Weighted Anderson clusters for the spin-½ Heisenberg two-leg ladder with four-spin exchange

Each cell n ∈ ℤ has spins aₙ and bₙ of length ½ (ħ = 1), and

H = Σₙ [aₙ·aₙ₊₁ + bₙ·bₙ₊₁ + aₙ·bₙ − (aₙ·bₙ)(aₙ₊₁·bₙ₊₁)].

Bound the ground-state energy per cell, e, by sharing each coupling among its copies in a finite cluster, equally and then optimally.

Gaps come from the printed, rounded bounds.

If the translates of K add up to H, then e is at least K's lowest level. All bounds are verified and rounded outwards. On the consecutive sites a₁, b₁, a₂, b₂ (written a₁…b₂), equal shares give

K = a₁·a₂ + b₁·b₂ + (1/2) (a₁·b₁ + a₂·b₂) − (a₁·b₁)(a₂·b₂).

For total spin 0, with a₁ + b₁ of length 0 or 1, the matrix is [[−21/16, −√3/2], [−√3/2, −13/16]]. The sectors of K begin at −(17 + 4√13)/16 ≈ −1.964 for total spin 0 (2 multiplets), −0.5625 for 1 (3) and 0.6875 for 2 (1). So e ≥ −1.964.

On a₁…a₃, equal shares give

K = (1/2) (a₁·a₂ + a₂·a₃ + a₁·b₁ + a₂·b₂) + b₁·b₂ − (a₁·b₁)(a₂·b₂).

The sectors of K begin at −1.7353 for total spin ½ (5 multiplets), −0.481 for 3/2 (4) and 0.6875 for 5/2 (1). So e ≥ −1.736.

The lowest multiplet has ⟨a₁·a₂⟩ = −0.47 and ⟨a₂·a₃⟩ = −0.21; ⟨a₁·b₁⟩ = −0.487 and ⟨a₂·b₂⟩ = −0.468. To first order, moving part of a positive coupling to a copy with a higher mean raises the level. Optimizing and rounding gives

K = 0.25 a₁·a₂ + 0.75 a₂·a₃ + b₁·b₂ + a₂·b₂ − (a₁·b₁)(a₂·b₂).

The sectors of K begin at −1.691 for total spin ½, −0.751 for 3/2 and 0.6875 for 5/2. So e ≥ −1.691.

Matrix-product states of bond dimension χ give e ≤ −1.381 (χ = 2), −1.5258 (χ = 4), −1.5329 (χ = 8) and −1.53309 (χ = 16 to 48). For 15 of the 21 clusters tried, picked by their results, the table has the lower bound with equal shares, that level's total spin, and the bound with optimized shares. A gap is the distance to −1.53309 as a fraction of |e| ≈ 1.53309.

cluster | spins | states | equal shares | total spin | gap | optimized | gap | time
a₁…b₂ | 4 | 16 | −1.964 | 0 | 28% | −1.964 | 28% | 0.01 s
a₁…a₃ | 5 | 32 | −1.736 | ½ | 13% | −1.691 | 10% | 0.02 s
b₁…a₄ | 6 | 64 | −1.577 | 1 | 2.9% | −1.568 | 2.3% | 0.02 s
a₁…a₄ | 7 | 128 | −1.596 | ½ | 4.1% | −1.556 | 1.5% | 0.06 s
a₁…b₄ | 8 | 256 | −1.626 | 0 | 6.1% | −1.551 | 1.2% | 0.1 s
a₁…a₅ | 9 | 512 | −1.579 | ½ | 3.0% | −1.5411 | 0.52% | 0.2 s
b₁…a₆ | 10 | 1024 | −1.544 | 1 | 0.71% | −1.5376 | 0.29% | 0.3 s
a₁…a₆ | 11 | 2048 | −1.567 | ½ | 2.2% | −1.5360 | 0.19% | 0.8 s
b₁…b₆ | 11 | 2048 | −1.567 | ½ | 2.2% | −1.5360 | 0.19% | 0.8 s
a₁…b₆ | 12 | 4096 | −1.585 | 0 | 3.4% | −1.5352 | 0.14% | 8 s
b₁…a₇ | 12 | 4096 | −1.5428 | 0 | 0.63% | −1.5359 | 0.18% | 4 s
a₁…a₇ | 13 | 8192 | −1.561 | ½ | 1.8% | −1.5345 | 0.092% | 6 s
b₁…b₇ | 13 | 8192 | −1.561 | ½ | 1.8% | −1.5345 | 0.092% | 6 s
a₁…b₇ | 14 | 16384 | −1.576 | 0 | 2.8% | −1.53404 (unconverged) | 0.062% | 15 s
b₁…a₈ | 14 | 16384 | −1.53991 | 1 | 0.44% | −1.5342 (unconverged) | 0.072% | 14 s

So −1.53404 ≤ e ≤ −1.53309. The lower bound comes from the row a₁…b₇, by a separate certificate that is not printed. Optimized, b₁…a₆ already beats the −1.53991 of 14 spins with equal shares. On b₁…b₆ optimizing gains 0.0310. With the rest kept equal, reweighting aₙ·aₙ₊₁, bₙ·bₙ₊₁ and aₙ·bₙ alone recovers 99.6% of the unrounded gain; (aₙ·bₙ)(aₙ₊₁·bₙ₊₁) alone, 59% (separate gains need not add up).

On b₁…b₇, the rounded shares below, listed from left to right, prove e ≥ −1.5383. This cluster's −1.5345 in the table above uses the shares before rounding. At the optimum, some state of the lowest level gives all copies of a term one mean. The means are uncertified.

term | copies' means at equal shares | new shares | common mean at the optimum | trial state
aₙ·aₙ₊₁ | −0.31, −0.22, −0.24, −0.21, −0.31 | 0.1, 0.25, 0.33, 0.23, 0.09 | −0.229 | −0.226
bₙ·bₙ₊₁ | −0.26, −0.29, −0.22, −0.24, −0.21, −0.31 | 0.03, 0.12, 0.24, 0.31, 0.22, 0.08 | −0.229 | −0.226
aₙ·bₙ | −0.59, −0.59, −0.63, −0.63, −0.60, −0.65 | −0.02, 0.19, 0.37, 0.35, 0.17, −0.06 | −0.630 | −0.633
(aₙ·bₙ)(aₙ₊₁·bₙ₊₁) | 0.42, 0.42, 0.45, 0.42, 0.47 | −0.1, −0.27, −0.31, −0.26, −0.06 | 0.446 | 0.449

Periodic rings have the uncertified energies per cell −1.5349 for 6 cells (below [−1.53404, −1.53309]), −1.5325 for 7 (above) and −1.5333 for 8 (inside).

With coupling J on (aₙ·bₙ)(aₙ₊₁·bₙ₊₁), the cluster a₁…a₃ has these rounded best shares. The upper bounds use χ ≤ 16.

J | equal-share bound | shares of aₙ·aₙ₊₁ | aₙ·bₙ | e ≥ | e ≤
−0.25 | −1.462 | 0.4, 0.6 | 0.3, 0.7 | −1.450 | −1.233
−0.5 | −1.545 | 0.4, 0.6 | 0.2, 0.8 | −1.525 | −1.323
−1.5 | −1.950 | 0.1, 0.9 | −0.2, 1.2 | −1.886 | −1.768
−2 | −2.180 | 0, 1 | −0.5, 1.5 | −2.104 | −2.018